Temple's bound with a proved gap for a 12-site piece of the triangular lattice in the Hubbard model

The sites, with one orbital each, lie on a triangular grid:

   1   2   3   4   5
 6   7   8   9      10
              11  12

The 18 nearest-neighbour bonds are 1–2–3–4–5, 6–7–8–9, 11–12, 1–6, 1–7, 2–7, 2–8, 3–8, 3–9, 4–9, 5–10, 9–11 and 10–12. The Hamiltonian is H = −t Σ hᵢⱼ + U Σ nᵢ↑nᵢ↓, where hᵢⱼ = Σσ (c†ᵢσ cⱼσ + h.c.) hops along a bond. Here t = −1 and U = 1.5, so energies are in units of |t|.

With six electrons and total spin 0, this finite lattice model has 15,730 multiplets, with energies E₀ ≤ E₁ ≤ …. We bound E₀ from both sides, using only products of the Hamiltonian with vectors.

Bounds are rounded outwards: lower ones (including Temple's ρ) down, and upper ones (the mean energies) up. Differences and percentages come from the printed numbers.

Temple's inequality says that a state with mean energy m and variance σ² gives E₀ ≥ m − σ²/(ρ − m), provided that m < ρ ≤ E₁. It follows from ⟨(H − E₀)(H − ρ)⟩ ≥ 0. A Ritz value for E₁ is an upper bound, so it can't serve as ρ. But the repulsion is positive, so no level Eⱼ falls as U grows, and at U = 0 all are known. The one-electron levels are −2.1978, −1.9519, −1.6225, −1.2665, −1, −0.6045, −0.3274, 0.5188, 1.0374, 1.5492, 2.3393 and 3.5260. Listing their occupations from the lowest up, the free singlets begin:

level | occupations | energy
E₀ | 222 | −11.5444
E₁ | 2211 | −11.1884
E₂ | 22101 | −10.9219
E₃ | 2121 | −10.8590
E₄ | 2202 | −10.8324
E₅ | 1221 | −10.6131
E₆ | 21201 | −10.5925
E₇ | 22011 | −10.5659
E₈ | 221001 | −10.5264
E₉ | 2112 | −10.5030
E₁₀ | 12201 | −10.3466
E₁₁ | 22002 | −10.2994
E₁₂ | 1212 | −10.2571
E₁₃ | 2210001 | −10.2493
E₁₄–E₁₅ | 21111 | −10.2365
E₁₆ | 212001 | −10.1970
E₁₇ | 2022 | −10.1736
E₁₈ | 220101 | −10.1704
E₁₉–E₂₀ | 12111 | −9.9906

The free E₁ gives ρ = −11.189, but at U = 1.5 the best trial state has m = −10.574559, which is above it. So start from E₁₉ ≥ −9.991 and raise U in steps, with the start and the steps planned from the numerical low spectrum up to the final U. Eⱼ ≥ x means that at most j levels lie below x, so finding i of them in a window under x leaves at most j − i below the window, there and at all larger U. Residuals verify each value to 10⁻⁴ (0.9 s in all, without the planning).

U | known | eigenvalues found below that | conclusion
0.15 | E₁₉ ≥ −9.991 | −10.0278, −10.0513, −10.0718, −10.0994, −10.1070, −10.1291, −10.1329, −10.1718, −10.2171 | E₁₀ ≥ −10.218
0.35 | E₁₀ ≥ −10.218 | −10.2520, −10.2566, −10.2806, −10.3167, −10.3488 | E₅ ≥ −10.349
0.6 | E₅ ≥ −10.349 | −10.3661, −10.4014, −10.4494 | E₂ ≥ −10.450
1.1 | E₂ ≥ −10.450 | −10.4610 | E₁ ≥ −10.462

So ρ = −10.462 is valid at U = 1.5, whereas such a chain from E₅ or E₁₀ is estimated to end near −10.72 or −10.57. The trial states are Lanczos vectors grown from the free ground singlet, which has Σ⟨nᵢ↑nᵢ↓⟩ = 0.042 + 0.125 + 0.087 + 0.046 + 0.039 + 0.010 + 0.110 + 0.155 + 0.082 + 0.057 + 0.030 + 0.045 = 0.828, and so m ≈ −11.5444 + 1.5×0.828. The tridiagonal matrix begins with −10.30, −4.49, −3.02, −0.44, 1.94 on its diagonal and 1.08, 3.02, 4.13, 5.17 beside it. Lehmann's bound is Temple's for the vector of the same Krylov space that makes it highest. Widths are shares of the 0.273 that m gains in all.

Lanczos steps | m ≥ E₀ | σ² | ρ − m | Temple | width | Lehmann | width
0 | −10.302 | 1.16 | −0.160 | no bound | – | no bound | –
1 | −10.4965 | 0.286 | 0.0345 | −18.8 | 3042% | −18.0 | 2749%
2 | −10.543 | 0.129 | 0.081 | −12.14 | 585% | −11.65 | 405%
3 | −10.5608 | 0.0630 | 0.0988 | −11.20 | 234% | −10.94 | 139%
4 | −10.5678 | 0.0263 | 0.1058 | −10.82 | 92% | −10.72 | 56%
6 | −10.572 | 0.00837 | 0.110 | −10.649 | 28% | −10.610 | 14%
8 | −10.5739 | 0.00213 | 0.1119 | −10.593 | 7.0% | −10.5830 | 3.3%
10 | −10.57435 | 0.000628 | 0.11235 | −10.5800 | 2.1% | −10.5769 | 0.93%
12 | −10.57447 | 0.000237 | 0.11247 | −10.5766 | 0.78% | −10.57528 | 0.30%
15 | −10.574534 | 0.0000682 | 0.112534 | −10.57515 | 0.23% | −10.57474 | 0.075%
20 | −10.574559 | 0.000012 | 0.112559 | −10.57467 | 0.041% | −10.574590 | 0.011%

Taking E₀ ≈ −10.574559, after four steps the upper bound is off by 0.0068 and Temple's by 0.25. The inequality allows the admixed states to sit at ρ, 0.113 above E₀, while their typical excitation energy σ²/(m − E₀) is 0.0263/0.0068 ≈ 3.9. The numerical E₁ ≈ −10.262 in place of ρ would narrow Temple's last bracket by a factor of 2.78. Temple's last bound is −10.57467, and Lehmann's best gives −10.574590 ≤ E₀ ≤ −10.574559. This singlet is nondegenerate, with the next at least 0.112559 higher.